A conformal image of the disc, of degree 8

The region is the image of |z| < 1 under f = z + z²/16 + z³/24 − z⁵/20 − z⁶/48 + z⁷/56 − z⁸/64. Bound the lowest eigenvalue λ of the continuum −∇² with a hard wall.

Bounds are rounded outwards (lower ones down, upper ones up). Gaps and percentages come from the printed bounds.

Here f′ = 1 + z/8 + z²/8 − z⁴/4 − z⁵/8 + z⁶/8 − z⁷/8, and 1/8 + 1/8 + 1/4 + 1/8 + 1/8 + 1/8 ≤ 1, so Re f′ > 0 and f is one-to-one. Pulled back to the disc, with z = r exp(iθ), the problem is −∇²ψ = λ|f′|²ψ. The area is π(1 + 1/128 + 1/192 + 1/80 + 1/384 + 1/448 + 1/512) ≤ 1.03232π, so with j = 2.4048255…, Faber–Krahn gives λ ≥ j²/1.03232 ≥ 5.602. The trial state 1 − r² gives λ ≤ 1/(1/6 + 1/1536 + 1/3840 + 1/3360 + 1/21504 + 1/32256 + 1/46080) ≤ 5.954. The torsion function solves −∇²w₁ = |f′|² term by term:

source | term of w₁ | ∫source×w₁/π
1 | (1 − r²)/4 | 0.126714
r²/64 | (1 − r⁴)/1024 | 0.000662
r⁴/64 | (1 − r⁶)/2304 | 0.000332
r⁸/16 | (1 − r¹⁰)/1600 | 0.000532
r¹⁰/64 | (1 − r¹²)/9216 | 0.000095
r¹²/64 | (1 − r¹⁴)/12544 | 0.000071
r¹⁴/64 | (1 − r¹⁶)/16384 | 0.000056
r/4 × cos θ | (r − r³)/32 × cos θ | 0.000699
r³/32 × cos θ | (r − r⁵)/768 × cos θ | 0.000044
r⁹/16 × cos θ | (r − r¹¹)/1920 × cos θ | 0.000025
−r¹¹/32 × cos θ | −(r − r¹³)/5376 × cos θ | −0.000010
−r¹³/32 × cos θ | −(r − r¹⁵)/7168 × cos θ | −0.000007
r²/4 × cos 2θ | (r² − r⁴)/48 × cos 2θ | 0.000188
−r⁶/16 × cos 2θ | −(r² − r⁸)/960 × cos 2θ | −0.000018
−r¹⁰/16 × cos 2θ | −(r² − r¹²)/2240 × cos 2θ | −0.000010
r¹²/32 × cos 2θ | (r² − r¹⁴)/6144 × cos 2θ | 0.000004
−r⁵/16 × cos 3θ | −(r³ − r⁷)/640 × cos 3θ | 0.000003
−r⁷/32 × cos 3θ | −(r³ − r⁹)/2304 × cos 3θ | 0.000001
r¹¹/16 × cos 3θ | (r³ − r¹³)/2560 × cos 3θ | −0.000001
−r⁴/2 × cos 4θ | −(r⁴ − r⁶)/40 × cos 4θ | 0.000211
−r⁶/32 × cos 4θ | −(r⁴ − r⁸)/1536 × cos 4θ | 0.000009
r⁸/32 × cos 4θ | (r⁴ − r¹⁰)/2688 × cos 4θ | −0.000007
−r⁵/4 × cos 5θ | −(r⁵ − r⁷)/96 × cos 5θ | 0.000030
r⁷/32 × cos 5θ | (r⁵ − r⁹)/1792 × cos 5θ | −0.000003
−r⁹/32 × cos 5θ | −(r⁵ − r¹¹)/3072 × cos 5θ | 0.000002
r⁶/4 × cos 6θ | (r⁶ − r⁸)/112 × cos 6θ | 0.000018
−r⁸/32 × cos 6θ | −(r⁶ − r¹⁰)/2048 × cos 6θ | −0.000002
−r⁷/4 × cos 7θ | −(r⁷ − r⁹)/128 × cos 7θ | 0.000014

The last column adds up to m₁ ≤ 0.12966. The disc with the same torsional rigidity πm₁ has a lower level (Kohler-Jobin), so λ ≥ j²/√(8m₁) ≥ 5.6783. Iterate −∇²wₙ₊₁ = |f′|²wₙ exactly, with mₙ = ∫|f′|²wₙ/π and m₀ = area/π. Then wₙ has the energy m₂ₙ₋₁/m₂ₙ, an upper bound, and the variance m₂ₙ₋₂/m₂ₙ − (m₂ₙ₋₁/m₂ₙ)². From below, Payne–Rayner's (∫ψ)² ≥ (4π/λ)∫ψ² gives λ²ⁿ⁺¹ ≥ 4/m₂ₙ, and Temple can use λ₂ ≥ 11.2, twice Faber–Krahn's bound (Krahn–Szegő).

n | m₂ₙ₋₁ | m₂ₙ | variance | Payne–Rayner | Temple | upper | Temple's gap/upper | time so far
1 | 0.12965262 | 0.021838047 | 12.023 | 5.6791 | 3.652 | 5.9371 | 38% | 7 ms
2 | 0.0037980099 | 0.00066400724 | 0.17 | 5.7013 | 5.688 | 5.720 | 0.56% | 50 ms
3 | 0.00011619932 | 2.0338210×10⁻⁵ | 0.0059 | 5.7049 | 5.7122 | 5.71336 | 0.020% | 0.2 s

The best mixtures of the first two, three and four iterates put λ in [5.699, 5.715], [5.713068, 5.713107] and [5.713104, 5.713106]. Against the last upper bound, Faber–Krahn is 1.9% too low, and Kohler-Jobin 0.61%.